Grand potential of free fermions on the triangular lattice with two types of bond at T = 1

The infinite triangular lattice has sites A and B in each cell (r₁,r₂). With a bare letter meaning cell 0, the bonds of type 1 are the translates of A–A(0,1), A–B, A–B(0,−1) and B–B(0,1); those of type 2 are the translates of A–B(−1,0) and A–B(−1,−1). Spinless fermions hop with the one-particle matrix h, whose elements are −2 on type 1 and −1 on type 2, at zero chemical potential. With Boltzmann's constant 1, bound W = −T ln 2 − Ω, where Ω is the grand potential per site.

Bounds are rounded outwards (lower ones down, upper ones up), and the gaps between them come from the printed numbers.

Over h's eigenvalues ε, Ω = ⟨ε⟩/2 − T⟨ln 2cosh(ε/2T)⟩. So W is the mean of g(x) = ln cosh((1/2)√x) over the spectrum of x = h². As a sum of T ln(1 + x/ν²) over Matsubara frequencies ν, g has derivatives of alternating sign. The largest absolute row sum of h is 10, so x ≤ 100.

Summing the squares in a row of hᵏ gives the diagonal of h²ᵏ.
h²: 4×2² + 2×1² = 18; h⁴: 18² + 4×8² + 2×5² + 8×4² + 4×2² = 774; h⁶: 4×84² + 60² + 2×51² + 2×36² + 2×30² + 8×24² + 2×21² + 8×12² + 2×8² + 2×6² + 2×4² + 2×2² = 48300.

For k = 0, 1, …, the moments mₖ = ⟨xᵏ⟩ begin 1, 18, 774, 48300, 3563910, 284832828, 23798011644, 2045976291216. The means of (100 − x)xᵏ begin 82, 1026, 29100, 1266090, 71558172, 4685271156.

A Gauss, Radau or Lobatto rule replaces the spectrum by a few weighted nodes with the same moments up to order K, fixing none, one or both ends of x's range as nodes. The others are the roots of a polynomial that is orthogonal under the weight which vanishes at those ends. The rule integrates a Hermite interpolant of g, whose remainder has one sign, so rules with a node at 0 give lower bounds and the others upper bounds.
K = 1: Lobatto gives (41/50) g(0) + (9/50) g(100), so W ≥ 0.775.
   Gauss gives g(18), so W ≤ 1.443.
K = 2: Radau gives (25/43) g(0) + (18/43) g(43), so W ≥ 1.082.
   Radau gives 0.9373 g(513/41) + (225/3587) g(100) ≈ 1.0349 + 0.2702, so W ≤ 1.306.
K = 3: Lobatto gives 0.4583 g(0) + 0.50497 g(4850/171) + 0.036779 g(100) ≈ 0 + 0.997 + 0.158, so W ≥ 1.155.
   Gauss, from the roots of 75x² − 5728x + 45054, gives 0.84468 g(8.9035) + 0.15532 g(67.470) ≈ 0.7164 + 0.5303, so W ≤ 1.247.
K = 4: Radau, from the roots of 7509x² − 743505x + 11821565, gives 0.3595 g(0) + 0.5517 g(19.90) + 0.08875 g(79.12) ≈ 0 + 0.854 + 0.333, so W ≥ 1.187.
   Radau, from the roots of 111127x² − 6163565x + 37683195, gives 0.76442 g(6.996) + 0.21164 g(48.47) + 0.023942 g(100) ≈ 0.534 + 0.590 + 0.103, so W ≤ 1.227.

Gaps are relative to the last row's midpoint, W ≈ 1.21, and some odd K are skipped.
K | W ≥ | W ≤ | gap/W
5 | 1.196 | 1.215 | 1.6%
6 | 1.2016 | 1.2100 | 0.69%
7 | 1.2035 | 1.2076 | 0.34%
8 | 1.2047 | 1.2067 | 0.17%
10 | 1.20549 | 1.20595 | 0.038%
12 | 1.20566 | 1.20578 | 0.0099%
14 | 1.205701 | 1.205731 | 0.0025%
16 | 1.2057125 | 1.2057200 | 0.00062%
18 | 1.2057151 | 1.2057172 | 0.00017%
19 | 1.20571564 | 1.20571663 | 8.2×10⁻⁵%
These rules and 20 exact moments took 0.2 s. The high-temperature series begins 9/4 − 129/32 + 805/48 − 96169/1024 ≈ −78.93, with growing terms. Over a range of T, K = 8 gives:
T | W ≥ | W ≤
4 | 0.511777 | 0.511778
2 | 0.853519 | 0.853536
1 | 1.2047 | 1.2067
1/2 | 1.453 | 1.474
1/4 | 1.588 | 1.638

The derivatives of ½√x tanh(√x/2T) and of √x alternate too. At K = 19, the first gives the energy −1.661152 ≤ ⟨H − μN⟩ ≤ −1.661139 per site, hence for the entropy s = (⟨H − μN⟩ − Ω)/T, 0.237710 ≤ s ≤ 0.237725. The second gives −1.789 ≤ Ω ≤ −1.769 at T = 0.